Bounds on the magnetization curve of the spin-1/2 Heisenberg antiferromagnet on a modulated diamond lattice, J = (1, 1/4, 1/4, 2/3)

Spins 1/2 sit on an infinite diamond lattice with a periodic pattern of couplings. Its 3D cell has eight sites (A1, A2, B1, B2, C1, C2, D1, D2), and B2(0,1,0) is B2 shifted by (0,1,0) cells. Each cell's 16 bonds form four symmetry classes:
class 1, J₁ = 1: A1–B1, A1–B2, A2–B1, A2–B2(0,1,0) (making chains)
class 2, J₂ = 1/4: C1–D1, C1–D2(0,1,−1), C2–D1(0,−1,1), C2–D2(1,0,0) (making chains)
class 3, J₃ = 1/4: A1–D1(−1,0,0), A1–D2, A2–D1, A2–D2(1,1,0) (making chains)
class 4, J₄ = 2/3: B1–C1(0,0,1), B1–C2, B2–C1, B2–C2(−1,0,−1) (making chains)
H = Σ J Sᵢ·Sⱼ − h Σ Sᶻᵢ counts each bond once, with ħ = 1. Bound the ground-state energy per site e at every h ≥ 0, and the field h* at which all spins become polarized.

Decimal bounds and ranges are rounded outwards (lower ends down, upper ends up). Gaps and the trial energy's size come from the rounded bounds.

Let c₁, c₂, c₃, c₄ be the mean of ⟨S·S⟩ over each class, and m that of ⟨Sᶻ⟩, which by site letter is m = (1/4)m(A) + (1/4)m(B) + (1/4)m(C) + (1/4)m(D). Then e = (1/2)c₁ + (1/8)c₂ + (1/8)c₃ + (1/3)c₄ − hm. A piece with total spin T has Tᶻ ≤ T, so any rising line under its levels, plotted against T, is an operator inequality in Tᶻ. Averaged over the piece's symmetry copies, it holds for these means in any state. S₁, S₂, … are a piece's spins as listed, and a sum of spins shares its letter with its quantum number.

The bond A1–B1 has levels −3/4, 1/4 at T = 0, 1, so c₁ ≥ max[−3/4, m(A) + m(B) − 3/4].
The bond C1–D1 likewise gives c₂ ≥ max[−3/4, m(C) + m(D) − 3/4].
The bond A1–D1(−1,0,0) likewise gives c₃ ≥ max[−3/4, m(A) + m(D) − 3/4].
The bond B1–C1(0,0,1) likewise gives c₄ ≥ max[−3/4, m(B) + m(C) − 3/4].
(a) On the three-arm star {B1, A1, A2, C2}, K = S₂+S₃+S₄ and T = S₁+K give S₁·K = (1/2)T(T+1) − (1/2)K(K+1) − 3/8. Its lowest level for each T is −3/4, −5/4, 3/4 at T = 0, 1, 2, and Tᶻ averages to 2m(A) + m(B) + m(C). So
  2c₁ + c₄ ≥ max[−5/4, 4m(A) + 2m(B) + 2m(C) − 13/4].
(b) On the two-arm star {B1, C2, C1(0,0,1)}, K = S₂+S₃ and T = S₁+K give S₁·K = (1/2)T(T+1) − (1/2)K(K+1) − 3/8. Its lowest level for each T is −1, 1/2 at T = 1/2, 3/2, and Tᶻ averages to m(B) + 2m(C). So
  2c₄ ≥ max[−1, (3/2)m(B) + 3m(C) − 7/4].
(c) On the four-arm star {A1, B1, B2, D2, D1(−1,0,0)}, K = S₂+S₃+S₄+S₅ and T = S₁+K give S₁·K = (1/2)T(T+1) − (1/2)K(K+1) − 3/8. Its lowest level for each T is −1, −3/2, 1 at T = 1/2, 3/2, 5/2, and Tᶻ averages to m(A) + 2m(B) + 2m(D). So
  2c₁ + 2c₃ ≥ max[−3/2, (5/2)m(A) + 5m(B) + 5m(D) − 21/4].
(d) The four-arm star {B1, A1, A2, C2, C1(0,0,1)} has the levels of (c), and Tᶻ averages to 2m(A) + m(B) + 2m(C). So
  2c₁ + 2c₄ ≥ max[−3/2, 5m(A) + (5/2)m(B) + 5m(C) − 21/4].

Minimizing e under these, with c₁ ≤ 1/4, c₂ ≤ 1/4, c₃ ≤ 1/4, c₄ ≤ 1/4, |m(A)| ≤ 1/2, |m(B)| ≤ 1/2, |m(C)| ≤ 1/2 and |m(D)| ≤ 1/2, gives a broken line:
h | optimal c₁, c₂, c₃, c₄ | optimal m(A), m(B), m(C), m(D) | e ≥
0 to 1/6 | −1/2, −3/4, −1/4, −1/4 | −1/4, 1/2, 0, 0 | −11/24 − (1/16)h
1/6 to 2/3 | −1/4, −3/4, −1/2, −1/2 | 0, 1/2, −1/4, 1/4 | −43/96 − (1/8)h
2/3 to 1 | −1/2, 0, −1/4, −1/4 | 0, 1/4, 1/4, 1/2 | −35/96 − (1/4)h
1 to 3/2 | −1/2, 1/12, −1/6, −1/4 | 1/12, 1/6, 1/3, 1/2 | −11/32 − (13/48)h
3/2 to 21/10 | −1/2, 7/36, 1/18, −1/4 | 11/36, −1/18, 4/9, 1/2 | −29/96 − (43/144)h
21/10 to 63/22 | −15/28, 1/4, 1/28, −5/28 | 2/7, −1/14, 1/2, 1/2 | −7/24 − (17/56)h
above 63/22 | 1/4, 1/4, 1/4, 1/4 | 1/2, 1/2, 1/2, 1/2 | 13/48 − (1/2)h
As e is concave in h, and its slope is at least −1/2, only the corners need proof, each by a positive combination of the inequalities. For example:
  h = 0: e = (1/8)c₂ + (1/24)(2c₁ + c₄) + (1/8)(c₁ + c₃) + (7/24)(c₁ + c₄) ≥ −3/32 − 5/96 − 3/32 − 7/32 = −11/24
  h = 1: e = (1/8)(c₁ − m(A) − m(B)) + (1/8)(c₂ − m(C) − m(D)) + (1/8)(c₃ − m(A) − m(D)) + (1/8)(c₄ − m(B) − m(C)) + (1/6)(2c₁ + c₄) + (1/24)(c₁ + c₄) ≥ −3/32 − 3/32 − 3/32 − 3/32 − 5/24 − 1/32 = −59/96
  h = 63/22: e = (3/44)(−m(C)) + (41/88)(−m(D)) + (9/22)(c₁ − m(A) − m(B)) + (1/8)(c₂ − m(C) − m(D)) + (1/8)(c₃ − m(A) − m(D)) + (1/22)(2c₁ + c₄ − 4m(A) − 2m(B) − 2m(C)) + (19/264)(4c₄ − 3m(B) − 6m(C)) ≥ −3/88 − 41/176 − 27/88 − 3/32 − 3/32 − 13/88 − 133/528 = −613/528

Trial states give upper bounds. In the cone state the spins have azimuth 0° at A1, 0° at A2, 180° at B1, 180° at B2, 0° at C1, 0° at C2, 180° at D1, 180° at D2 in every cell, and one polar angle θ. So e ≤ −(13/48) sin²θ + (13/48) cos²θ − (1/2)h cos θ, which is least at cos θ = (6/13)h, up to 1.
State 1 has A1, A2, C1 and C2 down and the rest up: c₁ = −1/4, c₂ = −1/4, c₃ = −1/4, c₄ = −1/4 and m = 0, so e ≤ −13/48.
State 2 has B1 and B2 down and the rest up: c₁ = −1/4, c₂ = 1/4, c₃ = 1/4, c₄ = −1/4 and m = 1/4, so e ≤ −7/48 − (1/4)h.
State 3 has all spins up: c₁ = 1/4, c₂ = 1/4, c₃ = 1/4, c₄ = 1/4 and m = 1/2, so e ≤ 13/48 − (1/2)h.

The pieces are added one at a time below. Gaps are relative to 0.270, the size of the trial energy at h = 0. The last column is what the inequalities allow once e is at most the trial energy, before that is rounded.
h | e ≥ from bonds | with (a) | with (b) | with (c) | with (d) | e ≤ | gap | m over its saturated value
0 | −0.813 | −0.563 | −0.542 | −0.495 | −0.459 | −0.270 (state 1) | 70% | ≤ 0.63
0.5 | −0.813 | −0.577 | −0.577 | −0.542 | −0.511 | −0.299 (cone) | 79% | ≤ 0.73
1 | −0.813 | −0.625 | −0.620 | −0.620 | −0.615 | −0.395 (state 2) | 81% | ≤ 0.83
1.5 | −0.938 | −0.771 | −0.761 | −0.761 | −0.750 | −0.530 (cone) | 81% | 0.09 to 0.93
2 | −1.063 | −0.928 | −0.902 | −0.902 | −0.900 | −0.732 (cone) | 62% | 0.30 to 1.00
2.5 | −1.188 | −1.084 | −1.051 | −1.051 | −1.051 | −0.979 (state 3) | 27% | 0.48 to 1.00

Above h = 63/22 the lower bound equals the polarized state's energy, so h* ≤ 63/22. The cone is lower than that state up to h = 13/6. Small tilts εu, with u = −5, −5, 7, 7, −3, −3, 1, 1 on A1, A2, B1, B2, C1, C2, D1, D2, do better. As Σ(uᵢ − uⱼ)² is 576, 64, 144 and 400 by class, they change a cell's energy by ε²/2 times hΣSᵢuᵢ² − ΣJSᵢSⱼ(uᵢ − uⱼ)² = 84h − 671/3, which is negative for h < 671/252. So 2.662 ≤ h* ≤ 2.864.